A particle in a wavy disc with the harmonics 1 and 6

A hard wall follows (1.25ρ cos t, ρ sin t), with ρ = 1 + 0.3 cos t − 0.02 cos 6t. Bound the lowest eigenvalue λ of the continuum −∇² inside.

Bounds, including those on the sums u and v, are rounded outwards (lower ones down, upper ones up). Percentages come from the printed bounds.

The area is 1.3065π, so Faber–Krahn gives λ ≥ 4.426. In polar coordinates, these two sums solve −∇²ψ = k²ψ exactly, for k = 2.1 and 2.15:

u = J₀(2.1r) + 0.69 J₁(2.1r) cos θ + 0.4 J₂(2.1r) cos 2θ + 0.13 J₃(2.1r) cos 3θ + 0.28 J₄(2.1r) cos 4θ + 0.85 J₅(2.1r) cos 5θ − 12 J₆(2.1r) cos 6θ + 36 J₇(2.1r) cos 7θ − 52 J₈(2.1r) cos 8θ
v = J₀(2.15r) + 0.75 J₁(2.15r) cos θ + 0.4 J₂(2.15r) cos 2θ + 0.17 J₃(2.15r) cos 3θ + 0.17 J₄(2.15r) cos 4θ + J₅(2.15r) cos 5θ − 11 J₆(2.15r) cos 6θ + 31 J₇(2.15r) cos 7θ − 43 J₈(2.15r) cos 8θ

Along the part of the wall that symmetry doesn't repeat, with each term rounded to four decimals and left out if that gives zero:

t | r, θ | u on the wall | v on the wall
0° | 1.600, 0.0° | −0.3568 + 0.1352 + 0.1894 + 0.0478 + 0.0513 + 0.0582 − 0.2477 + 0.1882 − 0.0595 = 0.0061 | −0.3711 + 0.1219 + 0.1862 + 0.0644 + 0.0332 + 0.0752 − 0.2562 + 0.1877 − 0.0585 = −0.0172
15° | 1.593, 12.1° | −0.3537 + 0.1365 + 0.1732 + 0.0383 + 0.0336 + 0.0282 − 0.0724 + 0.0169 + 0.0068 = 0.0074 | −0.3685 + 0.1240 + 0.1705 + 0.0516 + 0.0218 + 0.0364 − 0.0749 + 0.0169 + 0.0067 = −0.0155
30° | 1.526, 24.8° | −0.3214 + 0.1625 + 0.1253 + 0.0120 − 0.0072 − 0.0269 + 0.1656 − 0.1388 + 0.0398 = 0.0109 | −0.3400 + 0.1555 + 0.1243 + 0.0163 − 0.0046 − 0.0348 + 0.1716 − 0.1387 + 0.0392 = −0.0112
45° | 1.372, 38.7° | −0.2172 + 0.2058 + 0.0424 − 0.0164 − 0.0295 − 0.0300 + 0.0679 + 0.0008 − 0.0120 = 0.0118 | −0.2426 + 0.2094 + 0.0426 − 0.0223 − 0.0193 − 0.0390 + 0.0706 + 0.0008 − 0.0118 = −0.0116
60° | 1.207, 54.2° | −0.0653 + 0.1972 − 0.0568 − 0.0277 − 0.0173 + 0.0003 − 0.0448 + 0.0289 − 0.0020 = 0.0125 | −0.0943 + 0.2073 − 0.0578 − 0.0380 − 0.0114 + 0.0004 − 0.0468 + 0.0290 − 0.0020 = −0.0136
75° | 1.098, 71.5° | 0.0527 + 0.1181 − 0.1325 − 0.0194 + 0.0043 + 0.0115 − 0.0116 − 0.0126 + 0.0029 = 0.0134 | 0.0234 + 0.1259 − 0.1355 − 0.0268 + 0.0028 + 0.0150 − 0.0121 − 0.0127 + 0.0029 = −0.0171
90° | 1.020, 90.0° | 0.1428 − 0.1534 + 0.0121 + 0.0213 − 0.0020 = 0.0208 | 0.1143 − 0.1575 + 0.0080 + 0.0223 − 0.0019 = −0.0148
105° | 0.940, 108.5° | 0.2394 − 0.1267 − 0.1107 + 0.0134 + 0.0025 − 0.0056 − 0.0048 + 0.0044 + 0.0009 = 0.0128 | 0.2123 − 0.1370 − 0.1141 + 0.0185 + 0.0016 − 0.0074 − 0.0050 + 0.0045 + 0.0009 = −0.0257
120° | 0.886, 125.8° | 0.3042 − 0.2349 − 0.0404 + 0.0134 − 0.0059 − 0.0001 − 0.0078 − 0.0037 − 0.0002 = 0.0246 | 0.2784 − 0.2550 − 0.0418 + 0.0185 − 0.0039 − 0.0001 − 0.0082 − 0.0037 − 0.0002 = −0.0160
135° | 0.892, 141.3° | 0.2976 − 0.3134 + 0.0284 + 0.0062 − 0.0068 + 0.0043 + 0.0061 − 0.0004 = 0.0220 | 0.2717 − 0.3401 + 0.0293 + 0.0086 − 0.0045 + 0.0056 + 0.0064 − 0.0004 = −0.0234
150° | 0.906, 155.2° | 0.2797 − 0.3640 + 0.0858 − 0.0040 − 0.0013 + 0.0027 + 0.0093 + 0.0045 + 0.0007 = 0.0134 | 0.2534 − 0.3946 + 0.0885 − 0.0055 − 0.0008 + 0.0035 + 0.0098 + 0.0045 + 0.0007 = −0.0405
165° | 0.877, 167.9° | 0.3157 − 0.3926 + 0.1154 − 0.0110 + 0.0047 − 0.0020 − 0.0027 − 0.0003 + 0.0001 = 0.0273 | 0.2902 − 0.4264 + 0.1191 − 0.0152 + 0.0031 − 0.0026 − 0.0028 − 0.0003 + 0.0001 = −0.0348
180° | 0.850, 180.0° | 0.3487 − 0.4010 + 0.1210 − 0.0126 + 0.0063 − 0.0035 − 0.0075 − 0.0029 − 0.0005 = 0.0480 | 0.3240 − 0.4364 + 0.1251 − 0.0175 + 0.0042 − 0.0046 − 0.0079 − 0.0029 − 0.0005 = −0.0165

A fine grid with a bound on the second derivative proves u ≥ 0.0059 and v ≤ −0.010 on the whole wall. As v(0) = 1, a nodal domain of v lies inside, so λ ≤ 2.15² = 4.6225. If u were negative somewhere inside, that nodal domain would have the level 2.1², and so by Faber–Krahn an area of at least 1.311π. The area 1.3065π is too small. So u is positive, and by Barta λ ≥ 2.1² = 4.41, which falls short of the first bound. Linear programs for the coefficients, which must leave a margin for the gaps in the grid, give:

highest order | lower | upper | gap/upper | time
0 | 2.25 | 8.01 | 72% | 0.2 s
1 | 3.49 | 5.57 | 37% | 0.4 s
2 | 4.26 | 4.92 | 13% | 0.5 s
4 | 4.34 | 4.68 | 7.3% | 0.7 s
7 | 4.462 | 4.551 | 2.0% | 0.9 s
11 | 4.502 | 4.515 | 0.29% | 1.3 s
17 | 4.503 | 4.515 | 0.27% | 1.9 s

The best lower bound, 4.503, beats Faber–Krahn by 1.7%.